The lowest σ level of NB¹¹⁺ at R = 0.11, by local energies

In atomic units and in the 3D continuum, one electron has h = −∇²/2 − 7/r₁ − 5/r₂, with the two centres fixed 0.11 apart. Bound its lowest energy E.

Final and intermediate bounds are rounded outwards (lower ones down, upper ones up), with their coefficients and those of P rounded in the safe direction. Gaps come from the printed bounds.

1. The united atom. Giving the centres 7/12 and 5/12 of the kinetic energy makes h an average of two atoms of charge 12: E ≥ −12²/2 = −72.

2. Separation. Put ξ = (r₁ + r₂)/0.11, η = (r₂ − r₁)/0.11, x = (1 − η)/2 and ψ = (ξ + c)^σ·e^(βη − pξ)P(x), with σ = 1.32/(2p) − 1. Then hψ/ψ + 2p²/0.11² = (GP/P − f)/(2r₁r₂), where y = 1/(ξ + c),
f = σ[2pc + σ + 1 − 2(p(c² − 1) + cσ)y + (σ − 1)(c² − 1)y²] and GP = x(1 − x)(4(p² − β²)P + 4βP′ − P″) + (1 − 2x)((2β − 0.22)P − P′).
By Barta's inequality, P > 0 and GP ≥ P·max f prove that h is at least −2p²/R², with R the distance between the centres. P comes from the power series, and a polynomial is nonnegative on [0, 1] if its coefficients' running sums are.
At p = 0.61, σ = 1.32/1.22 − 1 ≈ 0.081967, and c = 0.95 gives f ≤ 0.1837 − 0.0030y + 0.0074y² ≤ 0.1842 for 0 < y ≤ 1/1.95.
With β = 0.2, P = 1 − 0.01x + 0.23x² has GP − 0.1842P = 0.0058 + 0.020442x + 0.41695x² − 0.131984x³ − 0.305532x⁴, with running sums 0.0058, 0.026242, 0.443192, 0.311208, 0.005676.
So E ≥ −2·0.61²/0.11² = −7442/121 ≥ −61.505.
At p = 0.604, σ = 1.32/1.208 − 1 ≈ 0.092715, and c = 0.95 gives f ≤ 0.2078 − 0.0054y + 0.0083y² ≤ 0.2078 for 0 < y ≤ 1/1.95.
With β = 0.2, P = 1 − 0.03x + 0.21x² + 0.03x³ has GP − 0.2078P = 0.0022 + 0.016098x + 0.01672008x² + 0.33138936x³ − 0.31666752x⁴ − 0.03897792x⁵, with running sums 0.0022, 0.018298, 0.03501808, 0.36640744, 0.04973992, 0.010762.
So E ≥ −2·0.604²/0.11² ≥ −60.301.
At p = 0.599, σ = 1.32/1.198 − 1 ≈ 0.10184, and c = 0.94 gives f ≤ 0.22689 − 0.00529y + 0.01065y² ≤ 0.22700 for 0 < y ≤ 1/1.94.
With β = 0.1, P = 1 − 0.247x + 0.2258x² − 0.0191x³ + 0.015x⁴ has GP − 0.22700P = 0.000213x + 0.000668012x² + 0.0006421512x³ + 0.0007655404x⁴ + 0.0241764564x⁵ − 0.02092806x⁶, with running sums 0, 0.000213, 0.000881012, 0.0015231632, 0.0022887036, 0.02646516, 0.0055371.
So E ≥ −2·0.599²/0.11² ≥ −59.306.

3. A trial state. Take e^(−0.57ξ)Y with Y = 1 + 0.1η + 0.06η². The volume element is (ξ² − η²)dξ dη. So for charges Z₁ and Z₂ and a decay rate w in ξ, ⟨h⟩ = 2⟨w²(ξ² − 1) + (1 − η²)Y′²/Y² − R(Z₁ + Z₂)ξ − R(Z₁ − Z₂)η⟩/(R²⟨ξ² − η²⟩), with separate averages over ξ and η. The weight e^(−1.14ξ) on ξ > 1 gives ⟨ξ⟩ = 107/57 and ⟨ξ²⟩ = 13949/3249. Also
Y² = 1 + 0.2η + 0.13η² + 0.012η³ + 0.0036η⁴ and (1 − η²)Y′² = 0.01 + 0.024η + 0.0044η² − 0.024η³ − 0.0144η⁴.
The weight Y² has mean 9788/9375 on |η| < 1, and gives ⟨η⟩ = 1295/19576, ⟨η²⟩ = 23615/68516 and ⟨(1 − η²)Y′²/Y²⟩ = 161/19576. So
⟨h⟩ ≈ 2(0.57²·3.29332 + 0.00822436 − 1.32·1.87719 − 0.22·0.0661524)/(0.11²(4.29332 − 0.344664)), and ⟨h⟩ ≤ −59.198.

Result: −59.306 ≤ E ≤ −59.198. Relative to the trial state's total binding, 59.198, the gaps are 21.6% (united atom), 3.9% (P of degree 2), 1.9% (P of degree 3) and 0.18% (P of degree 4). Numerical separation gives −59.220 (uncertified), 0.086 above the lower bound and 0.022 below the upper. At p = 0.599, the best functions of ξ and η would have max f ≈ 0.226498 and min GP/P ≈ 0.228560 (uncertified), where the proof has 0.22700 for both.
With the centres' own energy 35/0.11, the total lies between 258.875 and 258.984, at least 283.375 above the separated limit −49/2.

Second case. One electron has h = −∇²/2 − 7/r₁ − 5/r₂, with the two centres fixed 0.2 apart.

1. The united atom. As in the last case.

2. Separation. Put ξ = (r₁ + r₂)/0.2, η = (r₂ − r₁)/0.2, x = (1 − η)/2 and ψ = (ξ + c)^σ·e^(βη − pξ)P(x), with σ = 2.4/(2p) − 1. Then hψ/ψ + 2p²/0.2² = (GP/P − f)/(2r₁r₂), where y = 1/(ξ + c),
f = σ[2pc + σ + 1 − 2(p(c² − 1) + cσ)y + (σ − 1)(c² − 1)y²] and GP = x(1 − x)(4(p² − β²)P + 4βP′ − P″) + (1 − 2x)((2β − 0.4)P − P′).
At p = 1.04, σ = 2.4/2.08 − 1 ≈ 0.15385, and c = 0.9 gives f ≤ 0.466 + 0.019y + 0.025y² ≤ 0.483 for 0 < y ≤ 1/1.9.
With β = 0.3, P = 1 − 0.3x + 0.6x² has GP − 0.483P = 0.017 + 0.2913x + 0.19388x² + 1.88976x³ − 2.37984x⁴, with running sums 0.017, 0.3083, 0.50218, 2.39194, 0.0121.
So E ≥ −2·1.04²/0.2² = −54.08.
At p = 1.002, σ = 2.4/2.004 − 1 ≈ 0.19760, and c = 0.92 gives f ≤ 0.6010 − 0.0110y + 0.0244y² ≤ 0.6019 for 0 < y ≤ 1/1.92.
With β = 0.3, P = 1 − 0.402x + 0.532x² − 0.025x³ + 0.096x⁴ has GP − 0.6019P = 0.0001 + 0.0031798x − 0.002545232x² + 0.009166444x³ + 0.405816688x⁴ − 0.056822064x⁵ − 0.350977536x⁶, with running sums 0.0001, 0.0032798, 0.000734568, 0.009901012, 0.4157177, 0.358895636, 0.0079181.
So E ≥ −2·1.002²/0.2² = −50.2002.
At p = 0.998, σ = 2.4/1.996 − 1 ≈ 0.20240, and c = 0.9196 gives f ≤ 0.61490 − 0.01299y + 0.02492y² ≤ 0.6149 for 0 < y ≤ 1/1.9196.
With β = 0.2, P = 1 − 0.6149x + 0.62x² − 0.1503x³ + 0.1036x⁴ − 0.0098x⁵ + 0.0087x⁶ has GP − 0.6149P = 0.00039801x − 0.0000214384x² + 0.0007768284x³ − 0.0001031648x⁴ − 0.0009763176x⁵ + 0.0073669556x⁶ + 0.028984296x⁷ − 0.0332689392x⁸, with running sums 0, 0.00039801, 0.0003765716, 0.0011534, 0.0010502352, 0.0000739176, 0.0074408732, 0.0364251692, 0.00315623.
So E ≥ −2·0.998²/0.2² = −49.8002.

3. A trial state. Take e^(−0.93ξ)Y with Y = 1 + 0.25η + 0.2η². The weight e^(−1.86ξ) on ξ > 1 gives ⟨ξ⟩ = 143/93 and ⟨ξ²⟩ = 22949/8649. Also
Y² = 1 + 0.5η + 0.4625η² + 0.1η³ + 0.04η⁴ and (1 − η²)Y′² = 0.0625 + 0.2η + 0.0975η² − 0.2η³ − 0.16η⁴.
The weight Y² has mean 6973/6000 on |η| < 1, and gives ⟨η⟩ = 1120/6973, ⟨η²⟩ = 18125/48811 and ⟨(1 − η²)Y′²/Y²⟩ = 378/6973. So
⟨h⟩ ≈ 2(0.93²·1.65337 + 0.05420909 − 2.4·1.537634 − 0.4·0.1606195)/(0.2²(2.653370 − 0.3713302)), and ⟨h⟩ ≤ −49.7441.

Result: −49.8002 ≤ E ≤ −49.7441. Relative to the trial state's total binding, 49.7441, the gaps are 44.7% (united atom), 8.7% (P of degree 2), 0.92% (P of degree 4) and 0.11% (P of degree 6). Numerical separation gives −49.7575 (uncertified). At p = 0.998, the best functions of ξ and η would have max f ≈ 0.613972 and min GP/P ≈ 0.615925 (uncertified), where the proof has 0.6149 for both.
With the centres' own energy 35/0.2, the total lies between 125.1998 and 125.2559, at least 149.6998 above the separated limit −49/2.